Moment hierarchy for the spin-1/2 Heisenberg model on a bond-depleted simple cubic lattice, J = (1, 0.6)

Spins 1/2 sit on an infinite simple cubic lattice with 1/3 of its bonds removed. Its 3D cell has two sites (A, B), and A(1,0,0) is A shifted by (1,0,0) cells. Each cell's four bonds form two symmetry classes:
class 1, J₁ = 1: A–A(1,0,0), A–A(0,1,0) (making sheets)
class 2, J₂ = 0.6: A–B, A–B(0,0,−1) (making chains)
H = Σ J Sᵢ·Sⱼ counts each bond once, with ħ = 1. Bound the ground-state energy per site, e.

Bounds and proved ranges are rounded outwards (lower ends down, upper ends up), and a tiny safety margin can shift even round values. Gaps and percentages come from the printed numbers.

Let c₁, c₂ be the means of ⟨S·S⟩ over each class. Then e = c₁ + 0.6 c₂. Squares give a first bound. Their four-spin terms cancel by S×S = iS, and an unbonded pair is given its extreme S·S.
Let S be A's spin, and L₁ the sum over A(1,0,0), A(−1,0,0), A(0,1,0), A(0,−1,0) and L₂ the sum over B, B(0,0,−1). For U = −3.5 S − 0.4 L₁ − 0.5 L₂ + iS×(0.8 L₁ + L₂) and V = 1.7 + S·(0.8 L₁ + L₂),
  0 ≤ U†·U + V² = 12.0775 + 9.84 S·L₁ + 11.9 S·L₂ + 0.64 L₁² + 1.6 L₁·L₂ + L₂².
On average S·L₁ = 4c₁, S·L₂ = 2c₂, L₁² ≤ 6, L₁·L₂ ≤ 2 and L₂² ≤ 2, so 39.36 c₁ + 23.8 c₂ ≥ −21.1175.
Multiplying by 0.02541 gives e ≥ −0.5366 + R, with the remainder R = −0.00014 c₁ − 0.00476 c₂ (rounded away from zero). Since c₁ ≤ 1/4 and c₂ ≤ 1/4, R ≥ −0.00123. So e ≥ −0.5379.

Any state bounds e from above. These repeat a unit along the given cell vectors, perhaps with commuting or disjoint gates on top, so that interval arithmetic can evaluate them on the infinite lattice.
optimized unit | repeated by | e ≤
four unentangled spins | (1,1,0) (1,−1,0) (0,0,1) | −0.4 + 10⁻⁶
four spins with 8 commuting gates exp(−iθSᶻSᶻ), one a bond, in local axes | (1,1,0) (1,−1,0) (0,0,1) | −0.4833
one 16-site cluster | (2,−2,0) (1,1,1) (1,1,−1) | −0.4532
one 16-site cluster joined by two 4-site gates | (2,−2,0) (1,1,1) (1,1,−1) | −0.4736

The matrix ⟨P†Q⟩ over any list of operators is positive semidefinite in every state. A ground state averaged over symmetries keeps its energy, so entries can be equated under translations and 16 point operations, and many vanish or coincide by spin symmetries and time reversal. Optimizing over the remaining entries, or moments, is a semidefinite program, whose dual certificate is verified in interval arithmetic. Lists are centred on A and B, with 1 included, and reach is the sum of an operator's sites' distances from the centre, in bonds. For example, with A, A(1,0,0), B as sites 0 to 2, the matrix's real part, summed over components, includes
P \ Q | S₀ | S₁ | S₂ | iS₀×S₁ | iS₀×S₂
S₀ | 3/4 | c₁ | c₂ | −c₁ | −c₂
S₁ | c₁ | 3/4 | ⟨S₁·S₂⟩ | c₁ | 0
S₂ | c₂ | ⟨S₁·S₂⟩ | 3/4 | 0 | c₂
iS₀×S₁ | −c₁ | c₁ | 0 | 3/8 − (1/2)c₁ | (1/2)⟨S₁·S₂⟩
iS₀×S₂ | −c₂ | 0 | c₂ | (1/2)⟨S₁·S₂⟩ | 3/8 − (1/2)c₂

rung | operators added (how many at each centre) | moments | e ≥ | relative gap to −0.4833 | uncertified c₁, c₂ | seconds
1 | Sᵢ to reach 1 (7+3) | 7 | −1.2001 | 148% | −0.75, −0.75 | <0.1
2 | Sᵢ to reach 3 (63+43) | 71 | −1.2001 | 148% | −0.75, −0.75 | <0.1
3 | Sᵢ·Sⱼ on bonds to reach 7 (184+144) | 336 | −0.7633 | 58% | −0.47, −0.49 | 0.9
4 | Sᵢ×Sⱼ on bonds to reach 5 (82+54) | 565 | −0.5256 | 8.8% | −0.32, −0.34 | 1
5 | rank-2 SᵢSⱼ on bonds to reach 5 (82+54) | 565 | −0.5256 | 8.8% | −0.32, −0.34 | 2
6 | products of spins two steps apart to reach 2 (99+33) | 1265 | −0.5058 | 4.7% | −0.31, −0.33 | 5
7 | three-spin products to reach 2 (60+4) | 1338 | −0.5050 | 4.5% | −0.31, −0.33 | 4
8 | Sᵢ to reach 4 (129+101); Sᵢ·Sⱼ on bonds to reach 9 (350+298); Sᵢ×Sⱼ on bonds to reach 7 (184+144); rank-2 SᵢSⱼ on bonds to reach 9 (350+298); three-spin products to reach 4 (164+44) | 4140 | −0.5016 | 3.8% | −0.30, −0.33 | 100
Rank 2 is the symmetric traceless part of the tensor product, and pairs two steps apart get all three products. Three-spin products live on connected triples, as Sᵢ(Sⱼ·Sₖ) and Sᵢ·(Sⱼ×Sₖ). The levels of a three-arm star require c₁ + 2c₂ ≥ −1.25, but rungs 1, 2 and 3 have −2.25, −2.25 and −1.45. Rung 4 has −1.00.

Starting from rung 7's −0.5050, each group of operators is either dropped or extended by one shell, and the extensions' gains were used to choose rung 8:
operators | e ≥ if dropped | next reach (how many) | moments | e ≥ if extended
Sᵢ | −0.5152 | 4 (129+101) | 1679 | −0.5038
Sᵢ·Sⱼ on bonds | −0.5050 | 9 (350+298) | 1827 | −0.5050
Sᵢ×Sⱼ on bonds | −0.5110 | 7 (184+144) | 1964 | −0.5037
rank-2 SᵢSⱼ on bonds | −0.5050 | 7 (184+144) | 1964 | −0.5050
products of spins two steps apart | −0.5101 | 4 (429+207) | 3054 | −0.5036
three-spin products | −0.5058 | 3 (148+44) | 1508 | −0.5037
Dropping Sᵢ costs most, 0.0102 or 47% of that rung's gap. Adding Sᵢ·Sⱼ on bonds gained 0.4368 at first, but none of that is lost by dropping them now.

Rung 8 raises the −0.5379 worked out above to −0.5016, with a separate certificate that isn't printed. So −0.5016 ≤ e ≤ −0.4833, which is 0.0833 to 0.1016 below the unentangled state's −0.4. Quantum Monte Carlo on 1200 sites at temperature 1/40 gives an uncertified −0.4914 ± 0.0001, 56% of the way from the lower bound to the upper. Minimizing and maximizing a mean under rung 7 and e ≤ −0.4833 bounds it too.
symmetry-averaged mean | rung 8, uncertified | best trial state | proved range
c₁ | −0.305 | −0.293 | −0.340 to −0.242
c₂ | −0.328 | −0.317 | −0.402 to −0.240
S·S on A–B(1,0,0) (2 steps) | 0.220 | not run | 0.154 to 0.245
S·S on A–A(1,1,0) (2 steps) | 0.207 | not run | 0.124 to 0.243
S·S on A–B(1,1,0) (3 steps) | −0.219 | not run | −0.283 to −0.101
S·S on A–A(1,0,1) (3 steps) | −0.183 | not run | −0.273 to −0.001
S·S on A–A(1,1,1) (4 steps) | 0.183 | not run | not run

At other values of the spin S, rung 7 and a state with commuting gates, its repeating unit and angles chosen afresh for each row, give these bounds, beside the rung's uncertified means, all divided by S²:
S | e/S² ≥ | e/S² ≤ | relative gap | c₁ | c₂ | S·S on A–B(1,0,0)
1 | −1.7990 | −1.7597 | 2.2% | −1.11 | −1.15 | 0.94
3/2 | −1.7293 | −1.7048 | 1.4% | −1.07 | −1.10 | 0.96
2 | −1.6955 | −1.6780 | 1.0% | −1.05 | −1.07 | 0.97
5/2 | −1.6757 | −1.6621 | 0.82% | −1.04 | −1.06 | 0.97
3 | −1.6627 | −1.6516 | 0.67% | −1.03 | −1.05 | 0.98